Sums of squares for the quantum East model

Each site n ∈ ℤ has a spin ½, with Pauli matrices Xₙ, Yₙ, Zₙ, and

H = Σₙ [−Xₙ + ZₙXₙ₊₁ − 0.75 Zₙ].

Bound the ground-state energy per site, e, by writing H as a constant plus squares.

Bounds are rounded outwards (lower ones down, upper ones up). Gaps come from the printed numbers.

Term by term, e ≥ −2.75. Anticommuting terms do better, with a term shared among its translates where that helps: (−X₁ − 0.75Z₁)² = 1.5625 and (0.5Z₁X₂ + 0.5Z₂X₃)² = 0.5, so e ≥ −1.25 − √0.5 ≥ −1.958.

A square A†A has a nonnegative mean, and a Pauli string's lies in [−1, 1]. Write ≃ for equality once summed over translates.
A = 1 − Z₁ − X₂ + Z₁X₂ has A†A = 4 − 4Z₁ − 4X₂ + 4Z₁X₂ ≃ 4 − 4X₁ − 4Z₁ + 4Z₁X₂.
B = 1 − X₁ + iY₁X₂ has B†B = 3 − 2X₁ + 2Z₁X₂.
The summand of H is then ≃ 0.1875 A†A + 0.125 B†B − 1.125, so e ≥ −1.125.

A better choice:
C = 4 − 3Z₁ − 4X₂ + 3Z₁X₂ + Z₂X₃ has C†C = 51 − 48Z₁ − 50X₂ + 48Z₁X₂ + 8Z₂X₃ − 6Z₁Z₂X₃ ≃ 51 − 50X₁ − 48Z₁ + 56Z₁X₂ − 6Z₁Z₂X₃.
D = 10Y₂ + 11iZ₂ + 5iX₃ + 2iZ₃X₄ + 3iZ₁X₃ has D†D = 259 + 30Z₁ − 220X₂ + 110Z₂X₃ + 66Z₁Z₂X₃ + 44Z₂Z₃X₄ ≃ 259 − 220X₁ + 30Z₁ + 110Z₁X₂ + 110Z₁Z₂X₃.
The summand of H is then ≃ 0.0162 C†C + 0.00086 D†D − 1.04894 − 0.0008 X₁ + 0.0018 Z₁ − 0.0018 Z₁X₂ + 0.0026 Z₁Z₂X₃, so e ≥ −1.04894 − 0.0008 − 0.0018 − 0.0018 − 0.0026 = −1.05594.

Matrix-product states of bond dimension χ give e ≤ −1.039739 (χ = 2) and −1.039823 (χ = 4 to 32). From its unrounded means, the best has ⟨C†C⟩ = 0.313 and ⟨D†D⟩ = 5.7. With their weights these contribute 0.0051 + 0.0049 = 0.0100 to its excess of about 0.0161 over −1.05594, and the leftover strings the rest. The best product state found has −1.025824, which puts the correlation energy at about 0.013999. Gaps to −1.039823 below are fractions of that.

A semidefinite program finds the best squares built from all strings, of limited length, in a window of sites, with leftover terms of H bounded by their size:

most factors | most sites spanned | window | strings | e ≥ | gap | time
1 | 1 | 4 | 13 | −1.282 | 17× | 0.02 s
1 | 1 | 12 | 37 | −1.281 | 17× | 0.03 s
2 | 2 | 4 | 40 | −1.04040 | 4.1% | 0.04 s
2 | 2 | 10 | 112 | −1.03993 | 0.76% | 0.5 s
2 | 3 | 6 | 100 | −1.039850 | 0.19% | 0.3 s
3 | 3 | 4 | 112 | −1.04034 | 3.7% | 0.2 s
3 | 3 | 6 | 208 | −1.039837 | 0.10% | 3 s
2 | 3 | 10 | 184 | −1.039837 | 0.10% | 3 s

So −1.039837 ≤ e ≤ −1.039823. The lower bound comes from the row (3, 3, 6), by a separate certificate that is not printed. The row (2, 3, 6) falls from −1.039850 to −1.039902 when the squares may not use YₙXₙ₊₁ anywhere, −1.039886 without ZₙXₙ₊₁, −1.039865 without Yₙ, −1.039864 without Xₙ, −1.039861 without ZₙYₙ₊₁ and −1.039860 without Zₙ. Dropping ZₙZₙ₊₁ or YₙZₙ₊₁ alone costs at most 0.000010. Other strings, which it uses no more than these, were not tested.

uncertified mean | best row's optimum | trial state
Xₙ | 0.940 | 0.941
ZₙXₙ₊₁ | −0.289 | −0.289
Zₙ | −0.253 | −0.252
ZₙZₙ₊₁Xₙ₊₂ | −0.064 | −0.064